Building the Kantorovich potential of three electrons on 8 sites of a body-centred cubic lattice

A finite lattice model has three electrons, at most one per site. With coordinates in units of 1/√3, the sites are A (4,1,0), B (2,3,0), C (5,0,1), D (1,2,1), E (3,2,1), F (3,4,1), G (0,1,2), H (2,3,2). The screened pair energy 200 exp(−r/5)/r is rounded to w = 164, 137, 88, 71, 67, 48, 46, 37 at squared distances r² = 1, 4/3, 8/3, 11/3, 4, 19/3, 20/3, 9. The mean occupations are ρ = A 0.6, B 0.5, C 0.7, D 0.3, E 0.3, F 0.2, G 0.2, H 0.2. A plan is a mixture of configurations (lists of occupied sites) with these means, and V is the least mean repulsion of any plan. No quantum state with these occupations has less.

The pair energies are
   B   C   D   E   F   G   H
A 88 164  71 164  71  46  67
B     48 164 164 164  67 137
C         46  88  46  37  48
D            137  88 164 164
E                137  71 164
F                     48 164
G                         88

Given any potential u on the sites, call a configuration's repulsion minus its sum of u its net energy. If c is the lowest of the 56 net energies, averaging gives V ≥ c + Σ u_i ρ_i. Start from the Hartree potential Σ_{j≠i} w_ij ρ_j, rounded: u = A 266, B 258, C 189, D 281, E 358, F 267, G 185, H 291. The lowest is ADF, with c = 230 − 266 − 281 − 267 = −584, so V ≥ −584 + 761.2 = 177.2.

If every lowest configuration has at most k electrons in a set S, but ρ(S) > k, raising u on S by δ gains δ(ρ(S) − k), until a fuller configuration ties. Each step scans many sets for an S with a large gain. It lists the configurations that are lowest, then one that ties with them soonest and its present net energy. A site written twice counts double, and is raised by 2δ.
1. S = ABC has ρ = 1.8 but gets 1 from ADF. ABH has 2 there, at 292 − 266 − 258 − 291 = −523, so δ = 61. Now u = (327, 319, 250, 281, 358, 267, 185, 291), c = −645, V ≥ 226.
2. S = AC has ρ = 1.3 but gets 1 from ABH, ADF. ABC has 2 there, at 300 − 327 − 319 − 250 = −596, so δ = 49. Now u = (376, 319, 299, 281, 358, 267, 185, 291), c = −694, V ≥ 240.7.
3. S = EG has ρ = 0.5 but gets none from ABC, ABH, ADF. ABG has 1 there, at 201 − 376 − 319 − 185 = −679, so δ = 15. Now u = (376, 319, 299, 281, 373, 267, 200, 291), c = −694, V ≥ 248.2.
4. S = CDGH has ρ = 1.4 but gets 1 from ABC, ABG, ABH, ADF. ACH has 2 there, at 279 − 376 − 299 − 291 = −687, so δ = 7. Now u = (376, 319, 306, 288, 373, 267, 207, 298), c = −701, V ≥ 251.
5. S = CEFG has ρ = 1.4 but gets at most 1 from ABC, ABG, ABH, ACH, ADF. BCE has 2 there, at 300 − 319 − 306 − 373 = −698, so δ = 3. Now u = (376, 319, 309, 288, 376, 270, 210, 298), c = −704, V ≥ 252.2.
6. S = BCDFGH has ρ = 2.1 but gets 2 from ABC, ABG, ACH, ADF, BCE. BCH has 3 there, at 233 − 319 − 309 − 298 = −693, so δ = 11. Now u = (376, 330, 320, 299, 376, 281, 221, 309), c = −726, V ≥ 253.3.
7. S = CFG has ρ = 1.1 but gets 1 from ABC, ABG, ACH, ADF, BCE, BCH. CEG has 2 there, at 196 − 320 − 376 − 221 = −721, so δ = 5. Now u = (376, 330, 325, 299, 376, 286, 226, 309), c = −731, V ≥ 253.8.
8. S = ABCDDEGH has ρ = 3.1 but gets 3 from ABC, ABG, ACH, ADF, BCE, BCH, CEG. CDE has 4 there, at 271 − 325 − 299 − 376 = −729, so δ = 2. Now u = (378, 332, 327, 303, 378, 286, 228, 311), c = −737, V ≥ 254.

The lowest configurations can now be mixed into ρ, and such a plan attains the bound:
probability | configuration | repulsion | sum of u
0.2 | ABC | 88 + 164 + 48 = 300 | 1037
0.2 | ADF | 71 + 71 + 88 = 230 | 967
0.1 | ABG | 88 + 46 + 67 = 201 | 938
0.1 | ACH | 164 + 67 + 48 = 279 | 1016
0.1 | BCE | 48 + 164 + 88 = 300 | 1037
0.1 | BCH | 48 + 137 + 48 = 233 | 970
0.1 | CDE | 46 + 88 + 137 = 271 | 1008
0.1 | CEG | 88 + 37 + 71 = 196 | 933
Hence V = 0.2·300 + 0.2·230 + 0.1·201 + 0.1·279 + 0.1·300 + 0.1·233 + 0.1·271 + 0.1·196 = 254, which is 126.55 below the mean field, Σ_{i<j} w_ij ρ_i ρ_j = 380.55. Relative to that 126.55, the gap was 61% initially, 11% after step 2, 2.4% after step 4, 0.55% after step 6 and 0.16% after step 7.

Other starting points would have given:
trial potential | u, rounded | lowest | V ≥ | gap
zero | 0, 0, 0, 0, 0, 0, 0, 0 | CFG | 131 | 97%
the Fermi–Amaldi potential, 2/3 of Σ_{j≠i} w_ij ρ_j | 177, 172, 126, 187, 238, 178, 123, 194 | AFG | 193.9 | 47%
the potential of ρ less the one unit of charge nearest the site (its own first) | 201, 176, 140, 166, 243, 138, 97, 160 | CEG | 224.3 | 23%